Gap at charge neutrality of a Dirac cone in a hexagonal superlattice with plane group p3m1

In the infinite plane, H = σ·p + U + mσz with p = −i∇ and

U = −0.1 C₂
m = 0.1 − 0.2 C₁
C₁ = sin x − sin y − sin(x − y)
C₂ = sin 2x − sin 2y − sin(2x − 2y)

The coordinates are the phases of the reciprocal basis vectors b₁ and b₂, the second anticlockwise of the first, and energies are in units of ħ|b₁| times the cone's velocity. Reciprocal vectors G = (h, j) have integer entries, and |G|² = h² + hj + j². Number the bands in order as …, −1, 1, …, continuing from the bare cones. Bound Δ = min E₁(k) − max E₋₁(k).

Bounds, including those on ‖W‖ and |k| below, are rounded outwards (lower ones down, upper ones up). Percentages and bounds on Δ come from the printed numbers.

Subdivision bounds the two entries of W = U + mσz: −0.38 ≤ 0.1 − 0.2 C₁ − 0.1 C₂ ≤ 0.58 and −0.88 ≤ −0.1 + 0.2 C₁ − 0.1 C₂ ≤ 0.68. So ‖W‖ ≤ 0.88.

H has no lowest level, so a truncated matrix A gives no bound by itself. In the window |E| < 0.58, and for |k| ≤ 0.578, an omitted wave keeps a margin d = |G| − 0.578 − 0.88 − 0.58. If every d is positive, the omitted block of H − E has an inverse between ±1/d, even while W is being switched on. So by the Schur complement, with N states kept, bands −1 and 1 lie between levels N/2 and N/2 + 1 of A − R and the same levels of A + R, where R = Σ W|p⟩⟨p|W/d over the omitted states. A bound counts only if it falls inside the window. Where a coarse search puts the edges:

states | least d | E₋₁ at Γ, in A | certified | E₁ at Γ, in A | certified
14 | (√3 − 0.578) − 1.46 ≈ −0.31 | −0.0894 | no bound | 0.0889 | no bound
38 | (√7 − 0.578) − 1.46 ≈ 0.61 | −0.0898 | [−0.0903, −0.0892] | 0.08832 | [0.08787, 0.08876]
86 | (√13 − 0.578) − 1.46 ≈ 1.57 | −0.08972 | [−0.08973, −0.08971] | 0.08829 | [0.08828, 0.08830]

In A, E₋₁ is too low with 38 states and too high with 14 states, and E₁ is too high with 14 or 38 states. The lattice's symmetries, with the spin turned to match and time reversed for each reflection, leave 1/6 of the zone, a triangle with corners Γ = (0, 0), K′ = (2/3, −1/3) and K = (1/3, 1/3).

k | bare cones | E₋₁ | E₁
Γ | 0, 0 | [−0.090, −0.089] | [0.088, 0.089]
(1/2, 0) | −0.50, 0.50 | [−0.412, −0.411] | [0.408, 0.409]
K | −0.58, 0.58 | [−0.502, −0.501] | [0.436, 0.437]
K′ | −0.58, 0.58 | [−0.439, −0.438] | [0.482, 0.483]

A is affine in k. On a triangle, the top Ritz value of A + R in the centre's states up to band −1 is convex, and so greatest at a corner. Six triangles give E₋₁ ≤ −0.074:

corners | top Ritz value there
Γ, (1/12, −1/24), (1/12, 1/12) | −0.074, −0.103, −0.145
(1/12, −1/24), (1/6, −1/12), (1/12, 1/12) | −0.106, −0.152, −0.140
(1/12, 1/12), (1/6, −1/12), (1/6, 1/6) | −0.158, −0.124, −0.272
(1/6, −1/12), (1/3, −1/6), (1/6, 1/6) | −0.150, −0.259, −0.233
(1/6, 1/6), (1/3, −1/6), K | −0.276, −0.198, −0.471
(1/3, −1/6), K′, K | −0.257, −0.395, −0.387

For E₁, add to A − R a large multiple of the projector on the centre's states up to band −1. By its rank, the least eigenvalue is still at most the level that bounds E₁. That is concave, and so least at a corner. Six triangles give E₁ ≥ 0.072:

corners | least eigenvalue there
Γ, (1/12, −1/24), (1/12, 1/12) | 0.072, 0.101, 0.144
(1/12, −1/24), (1/6, −1/12), (1/12, 1/12) | 0.105, 0.151, 0.139
(1/12, 1/12), (1/6, −1/12), (1/6, 1/6) | 0.157, 0.123, 0.268
(1/6, −1/12), (1/3, −1/6), (1/6, 1/6) | 0.148, 0.259, 0.228
(1/6, 1/6), (1/3, −1/6), K | 0.272, 0.198, 0.409
(1/3, −1/6), K′, K | 0.258, 0.437, 0.342

Conversely, E₋₁ ≥ −0.089730 at Γ and E₁ ≤ 0.088297 there too, so Δ ≤ 0.178027. The slack is the distance to that, as a share of its size. Now bisect the worst cell repeatedly, each half keeping its parent's bound if that is better.

triangles | max E₋₁ ≤ | min E₁ ≥ | Δ ≥ | slack | time
6 + 6 | −0.074 | 0.072 | 0.146 | 18% | 0.2 s
24 + 24 | −0.089719 | 0.088284 | 0.178003 | 0.013% | 0.8 s

So 0.178003 ≤ Δ ≤ 0.178027. Discarding the cells whose bounds rule them out puts the maximum within 0.0046 of Γ and the minimum within 0.0046 of Γ, up to symmetry.